Weighted Anderson clusters for a spin-½ Heisenberg strip with three sites, one triangle and one square per cell

Each cell n ∈ ℤ has spins aₙ, bₙ and cₙ of length ½ (ħ = 1), and

H = Σₙ [aₙ·bₙ + bₙ·cₙ + aₙ·cₙ + bₙ·aₙ₊₁ + cₙ·bₙ₊₁].

Bound the ground-state energy per cell, e, by sharing each coupling among its copies in a finite cluster, equally and then optimally.

Gaps come from the printed, rounded bounds.

If the translates of K add up to H, then e is at least K's lowest level. All bounds are verified and rounded outwards. On the consecutive sites a₁, b₁, c₁, a₂, b₂ (written a₁…b₂), equal shares give

K = (1/2) (a₁·b₁ + a₂·b₂) + b₁·c₁ + a₁·c₁ + b₁·a₂ + c₁·b₂.

The sectors of K begin at −1.9191 for total spin ½ (5 multiplets), −0.904 for 3/2 (4) and 1.25 for 5/2 (1). The lowest is a root of 256λ⁴ + 768λ³ + 480λ² − 112λ − 27. So e ≥ −1.920.

The lowest multiplet has ⟨a₁·b₁⟩ = 0.08 and ⟨a₂·b₂⟩ = −0.31. To first order, moving part of a positive coupling to a copy with a higher mean raises the level. Optimizing and rounding gives

K = (5/6) a₁·b₁ + (1/6) a₂·b₂ + b₁·c₁ + a₁·c₁ + b₁·a₂ + c₁·b₂.

The sectors of K begin at −1.8493 for total spin ½, −0.889 for 3/2 and 1.25 for 5/2. So e ≥ −1.850.

Matrix-product states of bond dimension χ give e ≤ −1.148 (χ = 2), −1.390 (χ = 4), −1.420 (χ = 8), −1.436 (χ = 16), −1.440 (χ = 32) and −1.441 (χ = 48). For 12 of the 28 clusters tried, picked by their results, the table has the lower bound with equal shares, that level's total spin, and the bound with optimized shares. A gap is the distance to −1.441 as a fraction of |e| ≈ 1.441.

cluster | spins | states | equal shares | total spin | gap | optimized | gap | time
c₁…a₃ | 5 | 32 | −1.75 | ½ | 21% | −1.75 | 21% | 0.01 s
b₁…a₃ | 6 | 64 | −1.874 | 0 | 30% | −1.644 | 14% | 0.04 s
a₁…a₃ | 7 | 128 | −1.658 | ½ | 15% | −1.580 | 9.6% | 0.04 s
a₁…b₃ | 8 | 256 | −1.770 | 0 | 23% | −1.571 | 9.0% | 0.1 s
b₁…a₄ | 9 | 512 | −1.707 | ½ | 18% | −1.515 | 5.1% | 0.2 s
a₁…a₄ | 10 | 1024 | −1.595 | 0 | 11% | −1.503 | 4.3% | 0.3 s
c₁…a₅ | 11 | 2048 | −1.531 | ½ | 6.2% | −1.497 | 3.9% | 0.3 s
a₁…c₄ | 12 | 4096 | −1.611 | 0 | 12% | −1.500 | 4.1% | 2 s
b₁…a₅ | 12 | 4096 | −1.646 | 0 | 14% | −1.496 | 3.8% | 1 s
c₁…b₅ | 12 | 4096 | −1.646 | 0 | 14% | −1.496 | 3.8% | 1 s
a₁…a₅ | 13 | 8192 | −1.547 | ½ | 7.4% | −1.483 | 2.9% | 1 s
c₁…a₆ | 14 | 16384 | −1.517 | 0 | 5.3% | −1.474 | 2.3% | 3 s

So −1.474 ≤ e ≤ −1.441. The lower bound comes from the row c₁…a₆, whose shares are listed below. Optimized, b₁…a₄ already beats the −1.517 of 14 spins with equal shares.

On c₁…a₆, the rounded shares below, listed from left to right, prove e ≥ −1.474. At the optimum, some state of the lowest level gives all copies of a term one mean. The means are uncertified.

term | copies' means at equal shares | new shares | common mean at the optimum | trial state
aₙ·bₙ | 0.03, −0.24, −0.13, −0.05 | 0.13, 0.36, 0.36, 0.15 | −0.120 | −0.133
bₙ·cₙ | −0.05, −0.13, −0.24, 0.03 | 0.15, 0.36, 0.36, 0.13 | −0.120 | −0.133
aₙ·cₙ | −0.67, −0.25, −0.25, −0.67 | 0.13, 0.37, 0.37, 0.13 | −0.371 | −0.335
bₙ·aₙ₊₁ | −0.35, −0.51, −0.25, −0.60 | 0.22, 0.37, 0.29, 0.12 | −0.431 | −0.420
cₙ·bₙ₊₁ | −0.60, −0.25, −0.51, −0.35 | 0.12, 0.29, 0.37, 0.22 | −0.431 | −0.420

Periodic rings have the uncertified energies per cell −1.3251 for 3 cells (above [−1.474, −1.441]), −1.4900 for 4 (below) and −1.4438 for 5 (inside).

With coupling J on cₙ·bₙ₊₁, the cluster a₁…b₂ has these rounded best shares. The upper bounds use χ ≤ 16.

J | equal-share bound | shares of aₙ·bₙ | e ≥ | e ≤
0.25 | −1.642 | 1, 0 | −1.522 | −1.213
0.5 | −1.709 | 1, 0 | −1.596 | −1.261
1.5 | −2.199 | 0.75, 0.25 | −2.165 | −1.671
2 | −2.515 | 2/3, 1/3 | −2.5 | −1.945